An octomino in the magnetic field B = 2.5

· · ■ ·
■ ■ ■ ·
■ ■ ■ ■

These unit squares have the origin at the picture's lower left corner. Bound the lowest eigenvalue λ₁ of the continuum (−i∇ − A)², with curl A = B and hard walls.

Bounds, including that on |A|, are rounded outwards (lower ones down, upper ones up). Percentages come from the printed bounds.

The flux is 2.5×8/2π = 3.18 quanta. Take A = B(−0.5y + 0.5, 0.5x − 1).

hull corner | A/B | squared
(0, 0) | (0.5, −1) | 1.25
(4, 0) | (0.5, 1) | 1.25
(4, 1) | (0, 1) | 1
(3, 3) | (−1, 0.5) | 1.25
(2, 3) | (−1, 0) | 1
(0, 2) | (−0.5, −1) | 1.25

So |A| ≤ 1.12B, and by the triangle inequality no √λₙ moves faster than 1.12 per unit of B. If the bound so carried for level n exceeds Ritz value n − 1, Lehmann–Goerisch restores tight lower bounds below n. Each step thus spends at least one level. At B = 0, where Lehmann–Goerisch starts the chain from Liu's bound on a higher level, 3.4142 ≤ λ₁ ≤ 3.4144. Each row carries one bound to the next field, checks it against the Ritz value below it, and encloses λ₁ there.

at the old B | new B | carried bound | Ritz | λ₁
λ₂₄ ≥ 48.94 | 0.1 | (√48.94 − 0.112)² ≥ 47.38 | λ₂₃ ≤ 45.33 | 3.415 to 3.416
λ₂₂ ≥ 44.49 | 0.12 | (√44.49 − 0.0224)² ≥ 44.19 | λ₂₁ ≤ 43.47 | 3.415 to 3.416
λ₂₀ ≥ 42.01 | 0.14 | (√42.01 − 0.0224)² ≥ 41.72 | λ₁₉ ≤ 40.98 | 3.415 to 3.417
λ₁₉ ≥ 40.41 | 0.18 | (√40.41 − 0.0448)² ≥ 39.84 | λ₁₈ ≤ 38.82 | 3.417 to 3.418
λ₁₈ ≥ 38.47 | 0.24 | (√38.47 − 0.0672)² ≥ 37.64 | λ₁₇ ≤ 36.79 | 3.419 to 3.420
λ₁₇ ≥ 36.47 | 0.32 | (√36.47 − 0.0896)² ≥ 35.39 | λ₁₆ ≤ 34.68 | 3.423 to 3.424
λ₁₆ ≥ 34.45 | 0.4 | (√34.45 − 0.0896)² ≥ 33.40 | λ₁₅ ≤ 33.04 | 3.428 to 3.430
λ₁₅ ≥ 32.71 | 0.56 | (√32.71 − 0.1792)² ≥ 30.69 | λ₁₄ ≤ 30.34 | 3.443 to 3.444
λ₁₄ ≥ 30.09 | 0.68 | (√30.09 − 0.1344)² ≥ 28.63 | λ₁₃ ≤ 28.29 | 3.456 to 3.457
λ₁₃ ≥ 28.01 | 0.88 | (√28.01 − 0.224)² ≥ 25.68 | λ₁₂ ≤ 25.45 | 3.485 to 3.486
λ₁₁ ≥ 24.83 | 1.02 | (√24.83 − 0.1568)² ≥ 23.29 | λ₁₀ ≤ 22.95 | 3.509 to 3.510
λ₁₀ ≥ 22.80 | 1.16 | (√22.80 − 0.1568)² ≥ 21.32 | λ₉ ≤ 21.10 | 3.537 to 3.538
λ₉ ≥ 21.04 | 1.44 | (√21.04 − 0.3136)² ≥ 18.26 | λ₈ ≤ 18.03 | 3.603 to 3.605
λ₈ ≥ 18.00 | 1.6 | (√18.00 − 0.1792)² ≥ 16.51 | λ₇ ≤ 16.40 | 3.647 to 3.649
λ₇ ≥ 16.32 | 1.8 | (√16.32 − 0.224)² ≥ 14.56 | λ₆ ≤ 14.34 | 3.709 to 3.710
λ₆ ≥ 14.31 | 1.92 | (√14.31 − 0.1344)² ≥ 13.31 | λ₅ ≤ 13.13 | 3.749 to 3.750
λ₅ ≥ 13.09 | 2.16 | (√13.09 − 0.2688)² ≥ 11.21 | λ₄ ≤ 11.02 | 3.836 to 3.837
λ₄ ≥ 10.96 | 2.34 | (√10.96 − 0.2016)² ≥ 9.665 | λ₃ ≤ 9.464 | 3.908 to 3.909
λ₃ ≥ 9.420 | 2.5 | (√9.420 − 0.1792)² ≥ 8.352 | λ₂ ≤ 6.183 | 3.97644 to 3.97674

After 19 steps with 946 quintic functions (5.6 s), 3.97644 ≤ λ₁ ≤ 3.97674, a width of 0.053% of the magnetic shift, which is about 3.97674 − 3.4142 = 0.56254. Also 6.180 ≤ λ₂ ≤ 6.183. The Landau bound λ₁ ≥ B reaches 63% of λ₁, and the diamagnetic bound, which is the field-free 3.4142, reaches 86%. Uncertified, the field-free state has the position covariance C ≈ [0.328, 0.006; 0.006, 0.142], so its shift B² det C/tr C ≈ 0.619 in the best linear gauge is 1.10 times the true one.